Six quantum particles joined as a prism on a ring of three: bounds from springs

Six distinguishable particles of mass 1, except that number 6 has mass 2, move in the three-dimensional continuum at zero total momentum. They are bonded along 12, 13, 14, 23, 25, 36, 45, 46, 56, and H = Σpᵢ²/2mᵢ + Σ_bonds v(r), with ħ = 1. Bound the ground-state energy E for v = ln r and v = r.

Bounds are rounded outwards (lower ones down, upper ones up), and the constants in their formulas in the safe direction. Percentages come from the printed numbers.

If the kinetic energy is at least Σap², with each p conjugate to its bond, then E is at least the sum of the lowest levels e(a) of ap² + v. The naive split divides each particle's 1/2m equally among its bonds. Any springs kr²/2 on the bonds give a split that wastes nothing: if their ground state has ⟨r²⟩ = (3/2)D on a bond, then a = kD²/2 and p = Σₗ⟨rₗ·r⟩pₗ/⟨r²⟩ (optimized Hall–Post). In the tables D, a and e are rounded down in turn, and sums count each bond of a row. For k = 1 the normal modes' z = ω² solve (2z − 5)(z − 3)(z − 5)(z² − 6z + 7) = 0, and are 1.59, 2.50, 3, 4.41, 5, so Σω = ΣD ≈ 8.910.
bonds | naive a | D | a
12 | 1/6 + 1/6 = 1/3 | 1.024563 | 0.524864
13, 23 | 1/6 + 1/6 = 1/3 | 1.023166 | 0.523434
14, 25 | 1/6 + 1/6 = 1/3 | 1.065442 | 0.567583
36 | 1/6 + 1/12 = 1/4 | 0.920229 | 0.423410
45 | 1/6 + 1/6 = 1/3 | 1.024563 | 0.524864
46, 56 | 1/6 + 1/12 = 1/4 | 0.881483 | 0.388506

For v = ln r, scaling gives e(a) ≥ 1.04433 + (ln a)/2. The best springs obey k ∝ 1/D, solved by iteration (0.06 s) and rounded.
bond | naive e | e at k = 1 | tuned k | D | a | e
12 | 0.4950 | 0.7220 | 0.79 | 1.14945 | 0.52188 | 0.7191
13 (×2) | 0.4950 | 0.7206 | 0.81 | 1.13029 | 0.51740 | 0.7148
14 (×2) | 0.4950 | 0.7611 | 0.77 | 1.18682 | 0.54228 | 0.7383
36 | 0.3511 | 0.6146 | 0.94 | 0.96834 | 0.44071 | 0.6346
45 | 0.4950 | 0.7220 | 0.83 | 1.10265 | 0.50457 | 0.7023
46 (×2) | 0.3511 | 0.5716 | 1 | 0.91130 | 0.41523 | 0.6048
Summing over bonds gives E ≥ 4.0233 (naive), 6.1652 (k = 1) and 6.1718 (tuned k). Parabolas α + 0.533 kr²/2 that touch v lie above it, so envelope theory gives Σα + (3/2)Σω ≤ −0.9543 + 12.3224 × √0.533, and E ≤ 8.0419. A Gaussian with variances sD has ⟨H⟩ ≤ 3.0806/s + 4.5 ln s + 3.5867, so E ≤ 6.3815 at s = 0.685. Write it as exp(−ρ²/4s). Any function of this hyperradius ρ sees at most −0.82150∇² + 9 ln ρ − 8.2928 in 15 dimensions, the operator that reproduces those terms, so E ≤ 6.3321. A sum of 50 Gaussians reaches 6.2608 (12 s).
Thus 6.1718 ≤ E ≤ 6.2608. Relative to ⟨T⟩ = 4.5, the three splits fall short by 50%, 2.1% and 2.0%, and the envelope misses by 40%. Tuning the springs closes 7% of the gap left at k = 1.

For v = r, scaling gives e(a) ≥ 2.3381 a^(1/3). The best springs obey k ∝ 1/√D, solved by iteration (0.04 s) and rounded.
bond | naive e | e at k = 1 | tuned k | D | a | e
12 | 1.621 | 1.88601 | 0.91 | 1.072852 | 0.523710 | 1.88463
13 (×2) | 1.621 | 1.88430 | 0.92 | 1.064304 | 0.521061 | 1.88144
14 (×2) | 1.621 | 1.93585 | 0.9 | 1.113239 | 0.557685 | 1.92453
36 | 1.472 | 1.75569 | 0.98 | 0.937860 | 0.430994 | 1.76611
45 | 1.621 | 1.88601 | 0.92 | 1.058192 | 0.515094 | 1.87424
46 (×2) | 1.472 | 1.70606 | 1 | 0.894003 | 0.399620 | 1.72218
Summing over bonds gives E ≥ 14.142 (naive), 16.58013 (k = 1) and 16.58128 (tuned k). Parabolas α + 0.82 kr²/2 that touch v lie above it, so envelope theory gives Σα + (3/2)Σω ≤ 5.856 + 12.929 × √0.82, and E ≤ 17.564. A Gaussian with variances sD has ⟨H⟩ ≤ 3.2322/s + 14.518 √s, so E ≤ 16.630 at s = 0.583. Functions of its hyperradius see at most −0.86192∇² + 3.8115 ρ in 15 dimensions, so E ≤ 16.617. A sum of 50 Gaussians reaches 16.601 (14 s).
Thus 16.58128 ≤ E ≤ 16.601. Relative to the best upper bound, the three splits fall short by 15%, 0.13% and 0.12%, and the envelope misses by 5.8%. Tuning the springs closes 6% of the gap left at k = 1.